Free energy of a lattice gas with plaquette interactions

Each site of the infinite square lattice is empty (0) or occupied (1). Every 2×2 block has Boltzmann weight 2 with no particle; 1 with one particle, just an adjacent pair or just a diagonal pair; and is otherwise forbidden. Bound κ = lim Z^(1/N), where Z sums these weights on a rectangle of N sites with free boundaries. The free energy per site is −kT ln κ.

Bounds are rounded outwards (lower ones down, upper ones up), and the gaps between them come from the printed numbers.

Let λₙ and μₙ be the growth factors of Z per row on an open strip and on a cylinder, with rows of n sites. Building Z column by column instead uses a matrix S that is symmetric, because the weights are mirror symmetric. Rayleigh's principle for S, with half of a strip as trial vector, gives κ^(n−m) ≥ λₙ/λₘ for odd m < n, and tr Sⁿ gives κⁿ ≤ μₙ for even n (Calkin–Wilf).

Each growth factor is the top eigenvalue of a transfer matrix T. Rows equivalent under spatial symmetry form one class, as do those joined by a slash, which continue alike. Entry (i, j) sums the weights of all rows of class j that can follow one of class i. Rows that are forbidden, or that nothing can follow, are left out.

Strip of 1, on 0, 1: T = [1 1; 1 1], so λ₁ = 2.
Strip of 2, on 00, 01, 11: T = [2 2 1; 1 2 0; 1 0 0] has the characteristic factor x² − 3x − 2, so λ₂ = (3 + √17)/2 ≈ 3.5616.
Cylinder of 2, joined both ways round, on 00, 01, 11: T = [4 2 1; 1 2 0; 1 0 0] has the characteristic factor x³ − 6x² + 5x + 2, so μ₂ ≈ 4.8951.
Strip of 3, on 000, 001, 010/101, 011, 111: T = [4 4 2 2 1; 2 3 2 1 0; 1 2 2 0 0; 1 1 0 0 0; 1 0 0 0 0] maps (39, 24, 15, 8, 5) to (303, 188, 117, 63, 39), so 303/39 ≤ λ₃ ≤ 63/8. Numerically, λ₃ ≈ 7.8005.
Cylinder of 3, on 000, 001, 011, 111: T = [8 6 3 1; 2 4 1 0; 1 1 0 0; 1 0 0 0] maps (31, 10, 4, 3) to (323, 106, 41, 31), so 41/4 ≤ μ₃ ≤ 106/10. Numerically, μ₃ ≈ 10.455.
Strip of 4, on 0000, 0001, 0010, 0011, 0101, 0110, 0111, 1001, 1011, 1111: T = [8 8 4 4 2 1 2 2 2 1; 4 6 3 1 2 1 1 2 1 0; 2 3 3 1 2 0 0 1 1 0; 2 1 1 1 0 0 0 0 0 0; 1 2 2 0 2 0 0 1 0 0; 1 2 0 0 0 0 0 1 0 0; 1 1 0 0 0 0 0 0 0 0; 2 4 2 0 2 1 0 2 0 0; 1 1 1 0 0 0 0 0 0 0; 1 0 0 0 0 0 0 0 0 0] maps (188, 117, 67, 35, 42, 29, 18, 73, 22, 11) to (3198, 1989, 1142, 595, 713, 495, 305, 1237, 372, 188), so 372/22 ≤ λ₄ ≤ 188/11. Numerically, λ₄ ≈ 17.004.
Cylinder of 4, on 0000, 0001, 0011, 0101, 0111, 1111: T = [16 16 8 2 4 1; 4 9 2 2 1 0; 2 2 1 0 0 0; 1 4 0 2 0 0; 1 1 0 0 0 0; 1 0 0 0 0 0] maps (206, 68, 25, 23, 12, 9) to (4687, 1544, 573, 524, 274, 206), so 1544/68 ≤ μ₄ ≤ 573/25. Numerically, μ₄ ≈ 22.747.
Cylinder of 6, on 000000, 000001, 000011, 000101, 000111, 001001, 001011, 001111, 010101, 010111, 011011, 011111, 111111: T = [64 96 48 24 24 12 24 12 2 6 3 6 1; 16 44 12 17 5 8 12 2 2 3 1 1 0; 8 12 5 2 2 2 2 1 0 0 0 0 0; 4 17 2 11 1 5 4 0 2 1 0 0 0; 4 5 2 1 1 0 0 0 0 0 0 0 0; 4 16 4 10 0 6 4 0 2 0 1 0 0; 2 6 1 2 0 1 1 0 0 0 0 0 0; 2 2 1 0 0 0 0 0 0 0 0 0 0; 1 6 0 6 0 3 0 0 2 0 0 0 0; 1 3 0 1 0 0 0 0 0 0 0 0 0; 1 2 0 0 0 1 0 0 0 0 0 0 0; 1 1 0 0 0 0 0 0 0 0 0 0 0; 1 0 0 0 0 0 0 0 0 0 0 0 0], so μ₆ ≈ 108.36.

Each eigenvalue lies between a Rayleigh quotient and the largest ratio (Tv)ᵢ/vᵢ of a positive vector (Collatz–Wielandt), and what follows uses those enclosures unrounded, or the exact values. The table takes the best m, and gives the least gap so far in ln κ over the estimated entropy, Δ ≈ 0.323 per site.
n | m | κ ≥ | κ ≤ | gap/Δ | time
2 | 1 | 1.7807 | 2.2125 | 67% | <0.01 s
3 | 1 | 1.9749 | – | 35% | <0.01 s
4 | 3 | 2.1798 | 2.1839 | 0.58% | <0.01 s
5 | 3 | 2.1813 | – | 0.37% | <0.01 s
6 | 5 | 2.18331 | 2.18346 | 0.021% | <0.01 s
7 | 5 | 2.183362 | – | 0.014% | <0.01 s
8 | 7 | 2.1834346 | 2.1834406 | 0.00085% | <0.01 s
9 | 7 | 2.1834368 | – | 0.00054% | <0.01 s
10 | 9 | 2.18344002 | 2.18344029 | 3.8×10⁻⁵% | <0.01 s
11 | 9 | 2.18344011 | – | 2.6×10⁻⁵% | <0.01 s
12 | 11 | 2.183440259 | 2.183440271 | 1.7×10⁻⁶% | 0.02 s

Parity matters here: λ₃/λ₂ = 2.1902 exceeds κ. The trial vector may also weight the states 0, 1 along each side of the strip: (3, 1) lifts √(λ₃/λ₁) from 1.97490 to 2.18296, and (3, 1) lifts √(λ₅/λ₃) from 2.1813578 to 2.1834383.

Altogether 0.7809017333 ≤ ln κ ≤ 0.7809017389. With all weights raised to the powers 1 ∓ 0.0002, μ₁₂ gives κ ≤ 2.183240141 and κ ≤ 2.183640462. As ln κ is convex in that power, chords to κ ≥ 2.183440259 bound its slope, the mean log weight per site: 0.45828 ≤ ⟨ln w⟩ ≤ 0.45844. So the entropy has 0.32246 ≤ ln κ − ⟨ln w⟩ ≤ 0.32263.